Spectral gap of a quantum graph with twelve vertices and 14 wires

The wires are AC of length 1; AB, AD, BI, CD, CE, EF of length 2; DG, EH, FJ, GK, HL of length 3; BF, GH of length 4. The Hamiltonian is −d²/dx², with ψ continuous and outgoing slopes that add up to zero at each vertex, so λ₁ = 0. Bound the gap λ₂. Which wire's length matters most?

Bounds are rounded outwards (lower ones down, upper ones up). Percentages and ratios come from the printed bounds.

Cutting BI, FJ, GK or HL disconnects the graph, so rearrangement compares it only with an interval of the same length 36 (Nicaise): λ₂ ≥ π²/1296 ≥ 0.00761.

From above, take ψ linear on each wire, with A = −3, B = −7, C = −2, D = 0, E = −2, F = −7, G = 8, H = 7, I = −8, J = −10, K = 11, L = 9.

wire | ℓ | ∫ψ′² | ∫ψ | ∫ψ²
AB | 2 | 8 | −10 | 158/3
AC | 1 | 1 | −5/2 | 19/3
AD | 2 | 9/2 | −3 | 6
BF | 4 | 0 | −28 | 196
BI | 2 | 1/2 | −15 | 338/3
CD | 2 | 2 | −2 | 8/3
CE | 2 | 0 | −4 | 8
DG | 3 | 64/3 | 12 | 64
EF | 2 | 25/2 | −9 | 134/3
EH | 3 | 27 | 15/2 | 39
FJ | 3 | 3 | −51/2 | 219
GH | 4 | 1/4 | 30 | 676/3
GK | 3 | 3 | 57/2 | 273
HL | 3 | 4/3 | 24 | 193
all | 36 | 1013/12 | 3 | 4327/3

With its mean removed, λ₂ ≤ (1013/12)/(4327/3 − 3²/36) = 1013/17305 ≤ 0.05854.

On all such functions, ∫ψ′² − 0.057∫ψ² has the diagonal (1.905, 1.098, 1.905, 1.200, 1.200, 0.9123, 0.7267, 0.7267, 0.462, 0.2763, 0.2763, 0.2763) and the off-diagonals −1.0095 for ℓ = 1, −0.519 for ℓ = 2, −0.3618 for ℓ = 3 and −0.288 for ℓ = 4. Of its pivots 1.91, 0.957, 1.29, 0.498, 0.766, 0.305, 0.154, −2.53, 0.574, 0.219, 0.055, 0.021, one is negative, so these functions' gap exceeds 0.057. The rest of a general ψ vanishes at the vertices, adds its energy without a cross term, and costs at least π²/16. By Cauchy–Schwarz, 1/λ₂ ≤ 1/0.057 + 16/π², so λ₂ ≥ 0.05217. Dividing the wires into equal elements, the same two arguments give:

length | nodes | lower | upper | width/upper | time
1 | 34 | 0.05543 | 0.05575 | 0.57% | 5 ms
1/2 | 70 | 0.055476 | 0.055555 | 0.14% | 7 ms
1/4 | 142 | 0.055486 | 0.055507 | 0.038% | 20 ms
1/8 | 286 | 0.0554892 | 0.0554942 | 0.0090% | 80 ms

On a wire of length ℓ, a solution of energy k² is fixed by its end values, which allows an exact count. The number of levels below k² is Σ⌊kℓ/π⌋ plus the number of negative Gaussian pivots of the vertex matrix with diagonal Σ cot kℓ and off-diagonals −1/sin kℓ.

Here every kℓ is below π, so only the pivots count.

k | pivots, A to L | count
0.23556 | 8.09, 4.05, 5.49, 2.12, 3.26, 1.27, 0.624, −11.6, 2.38, 0.922, 0.206, 0.00015 | 1
0.23557 | 8.09, 4.05, 5.49, 2.12, 3.26, 1.27, 0.623, −11.6, 2.37, 0.922, 0.206, −0.00028 | 2

The count alone gives 0.0554885 ≤ λ₂ ≤ 0.0554933, and its lower bound is 7.3 times the first one. The elements' best lower bound is sharper, so in all 0.0554892 ≤ λ₂ ≤ 0.0554933.

Shortening a wire cannot lower λ₂. Here each in turn loses a length of 1/2.

wire | trial ψ at its vertices | new λ₂ ≥ | new λ₂ ≤ | change of midpoint
EH | −2, 7 | 0.058449 | 0.058450 | +5.3%
DG | 0, 8 | 0.058234 | 0.058235 | +4.9%
EF | −2, −7 | 0.058239 | 0.058241 | +5.0%
AB | −3, −7 | 0.057433 | 0.057434 | +3.5%
AD | −3, 0 | 0.056482 | 0.056484 | +1.8%
FJ | −7, −10 | 0.057008 | 0.057009 | +2.7%
GK | 8, 11 | 0.057352 | 0.057353 | +3.4%
CD | −2, 0 | 0.056001 | 0.056002 | +0.92%
HL | 7, 9 | 0.056641 | 0.056642 | +2.1%
AC | −3, −2 | 0.055889 | 0.055890 | +0.72%
BI | −7, −8 | 0.056566 | 0.056567 | +1.9%
GH | 8, 7 | 0.056747 | 0.056748 | +2.3%
BF | −7, −7 | 0.056667 | 0.056668 | +2.1%
CE | −2, −2 | 0.055570 | 0.055571 | +0.14%

Among these, the largest rise is 5.3%, for EH.